The best order of 7 unequal ions in a linear harmonic trap

7 classical particles move on the x axis: 5 of kind A (charge q = 1, trap energy x²) and 2 of kind B (charge q = 3, trap energy 0.5x²). A pair at distance r adds qq′/r. Find the order in the ground state, and enclose its energy E₀.

Bounds, including the cost of other orders, are rounded outwards (lower ones down, upper ones up), and the closest rival's energy down and its slack up. Percentages come from the printed bounds.

Clusters first. Write each trap energy as kx²/2. The k total 12, so Lagrange's identity bounds the trap energy below by Σ_pairs kk′r²/24, and each pair can be minimized alone.
pair | number | energy | best r | minimum
AA | 10 | (1/6)r² + 1/r | 1.442 | 1.0400
AB | 10 | (1/12)r² + 3/r | 2.621 | 1.7171
BB | 1 | (1/24)r² + 9/r | 4.762 | 2.8348
So E₀ ≥ 30.40. The sum of a triple's three such pair energies has the minimum (certified as below) AAA 3.481 (×10), AAB 4.685 (×20), BAB 6.283 (×5). Each pair lies in 5 triples, and dividing the total by 5 gives E₀ ≥ 31.98. The 35 clusters of 4, divided by 10, give 33.16. The 21 clusters of 5, divided by 10, give 34.11.

In a fixed order each pair energy is convex in x′ − x, so it lies above its tangent at trial positions, a constant force qq′/r². The particles then decouple. With G the net force on one from the others, minimizing kx²/2 − Gx gives E ≥ E_trial − Σ (kx − G)²/(2k) for that whole order. Take BAAAAAB at −2.8, −1.2, −0.6, 0, 0.6, 1.2, 2.8. For each later particle, a row gives the distance, the pair energy and the force on that particle.
B₁ | 1.6, 1.875, 1.172 | 2.2, 1.364, 0.62 | 2.8, 1.071, 0.383 | 3.4, 0.882, 0.26 | 4, 0.75, 0.188 | 5.6, 1.607, 0.287
A₂ | 0.6, 1.667, 2.778 | 1.2, 0.833, 0.694 | 1.8, 0.556, 0.309 | 2.4, 0.417, 0.174 | 4, 0.75, 0.188
A₃ | 0.6, 1.667, 2.778 | 1.2, 0.833, 0.694 | 1.8, 0.556, 0.309 | 3.4, 0.882, 0.26
A₄ | 0.6, 1.667, 2.778 | 1.2, 0.833, 0.694 | 2.8, 1.071, 0.383
A₅ | 0.6, 1.667, 2.778 | 2.2, 1.364, 0.62
A₆ | 1.6, 1.875, 1.172
particle | G | kx | slack
B₁ | −2.91 | −2.8 | 0.0061
A₂ | −2.971 | −2.4 | 0.082
A₃ | −0.643 | −1.2 | 0.078
A₄ | 0 | 0 | 0
A₅ | 0.643 | 1.2 | 0.078
A₆ | 2.971 | 2.4 | 0.082
B₇ | 2.91 | 2.8 | 0.0061
The rows' pair energies sum to 7.549 + 4.223 + 3.938 + 3.571 + 3.031 + 1.875, and the trap adds 11.440. The minimum for BAAAAAB is therefore in [35.29, 35.63].

trial for BAAAAAB | lower | upper | gap/E₀
equal spacing 0.9 from −2.7, matched to the equilibrium | 13 | 40 | 76%
equilibrium rounded to 0.1 | 35.29 | 35.63 | 0.96%
equilibrium rounded to 0.01 | 35.59379 | 35.59395 | 0.00045%
equilibrium rounded to 0.001 | 35.593842 | 35.593902 | 0.00017%
Measured from the final upper bound, the cluster bounds leave 15%, 10%, 6.8% and 4.2%.

The closest rival, AAAAABB, taken at −1.8, −1.1, −0.5, 0.1, 0.7, 1.8, 3.6, has the unbalanced forces 0.196, −0.033, 0.152, −0.512, −0.295, 0.095, 0.197, so it can't go below its energy less its slack, 40.127 − 0.127 = 40. Certifying all 12 orders (up to reflection) at their equilibria, in interval arithmetic, took 0.02 s.
rank | order | spacings | E, at least
1 | BAAAAAB | 1.60, 0.65, 0.59, 0.59, 0.65, 1.60 | 35.593896
2 | AAAAABB | 0.68, 0.59, 0.57, 0.60, 1.14, 1.84 | 40.10
3 | ABAAAAB | 0.87, 1.02, 0.59, 0.58, 0.64, 1.61 | 40.69
4 | AAAABAB | 0.67, 0.58, 0.57, 0.90, 0.88, 1.61 | 42.75
5 | AABAAAB | 0.65, 0.81, 0.88, 0.58, 0.64, 1.61 | 42.93
6 | AAABAAB | 0.66, 0.58, 0.83, 0.84, 0.63, 1.61 | 43.56
7 | ABAAABA | 0.85, 1.02, 0.59, 0.59, 1.02, 0.85 | 46.03
8 | AABAABA | 0.64, 0.80, 0.88, 0.59, 1.02, 0.84 | 48.49
9 | AAAABBA | 0.66, 0.57, 0.56, 0.87, 1.32, 0.80 | 48.98
10 | AAABABA | 0.65, 0.57, 0.81, 0.86, 1.03, 0.82 | 49.39
11 | AABABAA | 0.63, 0.78, 0.89, 0.89, 0.78, 0.63 | 51.18
12 | AAABBAA | 0.64, 0.56, 0.79, 1.20, 0.76, 0.62 | 52.40
The first equilibrium's energy is at most 35.593897. So 35.593896 ≤ E₀ ≤ 35.593897, and the ground state is BAAAAAB. Any inequivalent order costs at least 4.5 more, about 13% of E₀.